Weighted Anderson clusters for the spin-(½, 2) Heisenberg chain

Each cell n ∈ ℤ has spins aₙ and bₙ of lengths ½ and 2 (ħ = 1), and

H = Σₙ [aₙ·bₙ + bₙ·aₙ₊₁].

Bound the ground-state energy per cell, e, by sharing each coupling among its copies in a finite cluster, equally and then optimally.

Gaps and percentage ranges come from the printed, rounded bounds, and the ranges are rounded outwards (lower ends down, upper ends up).

If the translates of K add up to H, then e is at least K's lowest level. All bounds are verified and rounded outwards. On the consecutive sites a₁, b₁, a₂, b₂ (written a₁…b₂), equal shares give

K = (1/2) (a₁·b₁ + a₂·b₂) + b₁·a₂.

For total spin 3, with a₁ + b₁ and a₁ + b₁ + a₂ of lengths (3/2, 1), (3/2, 2), (5/2, 2) or (5/2, 3), the matrix is [[−5/2, √6/4, 0, 0], [√6/4, 3/20, √6/5, 0], [0, √6/5, −9/10, √6/4], [0, 0, √6/4, 5/4]]. The lowest sectors of K begin at −1.980 for total spin 1 (4 multiplets), −2.296 for 2 (4), −2.642 for 3 (4) and −1.461 for 4 (3). The lowest is a root of 16λ⁴ + 32λ³ − 53λ² − 57λ + 30. So e ≥ −2.642.

The lowest multiplet has ⟨a₁·b₁⟩ = −1.49 and ⟨a₂·b₂⟩ = −1.01. To first order, moving part of a positive coupling to a copy with a higher mean raises the level. Optimizing and rounding gives

K = a₂·b₂ + b₁·a₂.

For total spin 4, with a₁ + b₁ and a₁ + b₁ + a₂ of lengths (3/2, 2), (5/2, 2) or (5/2, 3), the matrix is [[19/10, √6/5, 0], [√6/5, −31/15, 5√2/6], [0, 5√2/6, 7/6]]. The lowest sectors of K begin at −1.5 for total spin 1, −2 for 2, −2.5 for 3 and −2.5 for 4. So e ≥ −2.5. These shares leave a₁ out altogether.

Matrix-product states of bond dimension χ give e ≤ −2.4726 (χ = 2) and −2.4742 (χ = 4 to 48). For 8 of the 13 clusters tried, picked by their results, the table has the lower bound with equal shares, that level's total spin, and the bound with optimized shares. A gap is the distance to −2.4742 as a fraction of |e| ≈ 2.4742.

cluster | spins | states | equal shares | total spin | gap | optimized | gap | time
b₁a₂b₂ | 3 | 50 | −2.5 | 7/2 | 1.0% | −2.5 | 1.0% | 0.01 s
a₁…b₂ | 4 | 100 | −2.642 | 3 | 6.8% | −2.5 | 1.0% | 0.03 s
b₁…b₃ | 5 | 500 | −2.488 | 5 | 0.56% | −2.487 | 0.52% | 0.05 s
a₁…b₃ | 6 | 1000 | −2.575 | 9/2 | 4.1% | −2.487 | 0.52% | 0.1 s
a₁…a₄ | 7 | 2000 | −2.630 | 4 | 6.3% | −2.487 | 0.52% | 0.1 s
b₁…b₄ | 7 | 5000 | −2.4830 | 13/2 | 0.36% | −2.4809 | 0.27% | 0.2 s
a₁…b₄ | 8 | 10000 | −2.546 | 6 | 2.9% | −2.4806 | 0.26% | 1 s
a₁…a₅ | 9 | 20000 | −2.591 | 11/2 | 4.7% | −2.4804 | 0.25% | 2 s

So −2.4804 ≤ e ≤ −2.4742. The lower bound comes from the row a₁…a₅, by a separate certificate that is not printed. The cluster a₁…a₄, which cuts b₀·a₁ on the left and a₄·b₄ on the right, leaves an optimized gap of 0.0128, which is 1.9 times the 0.0067 of b₁…b₄, which cuts a₁·b₁ on the left and b₄·a₅ on the right. On a₁…a₄ optimizing gains 0.143. With the rest kept equal, reweighting aₙ·bₙ alone recovers 39% of the unrounded gain; bₙ·aₙ₊₁ alone, 39% (separate gains need not add up).

On a₁…a₅, the rounded shares below, listed from left to right, prove e ≥ −2.4807. This cluster's −2.4804 in the table above uses the shares before rounding. At the optimum, some state of the lowest level gives all copies of a term one mean. The means are uncertified.

term | copies' means at equal shares | new shares | common mean at the optimum | trial state
aₙ·bₙ | −1.49, −1.22, −1.24, −1.24 | 0.01, 0.23, 0.55, 0.21 | −1.240 | −1.237
bₙ·aₙ₊₁ | −1.24, −1.24, −1.22, −1.49 | 0.21, 0.55, 0.23, 0.01 | −1.240 | −1.237

The classical energy is −2, so fluctuations deepen it by 23.7 to 24.1%. Linear spin-wave theory gives −2.4686, above [−2.4804, −2.4742].

With coupling J on bₙ·aₙ₊₁, the cluster a₁…b₂ has these rounded best shares. The upper bounds use χ ≤ 16.

J | equal-share bound | shares of aₙ·bₙ | e ≥ | e ≤
0.25 | −1.698 | 0.1, 0.9 | −1.6775 | −1.6719
0.5 | −1.979 | 0, 1 | −1.922 | −1.903
1.5 | −3.354 | 0, 1 | −3.153 | −3.121
2 | −4.082 | 0, 1 | −3.843 | −3.806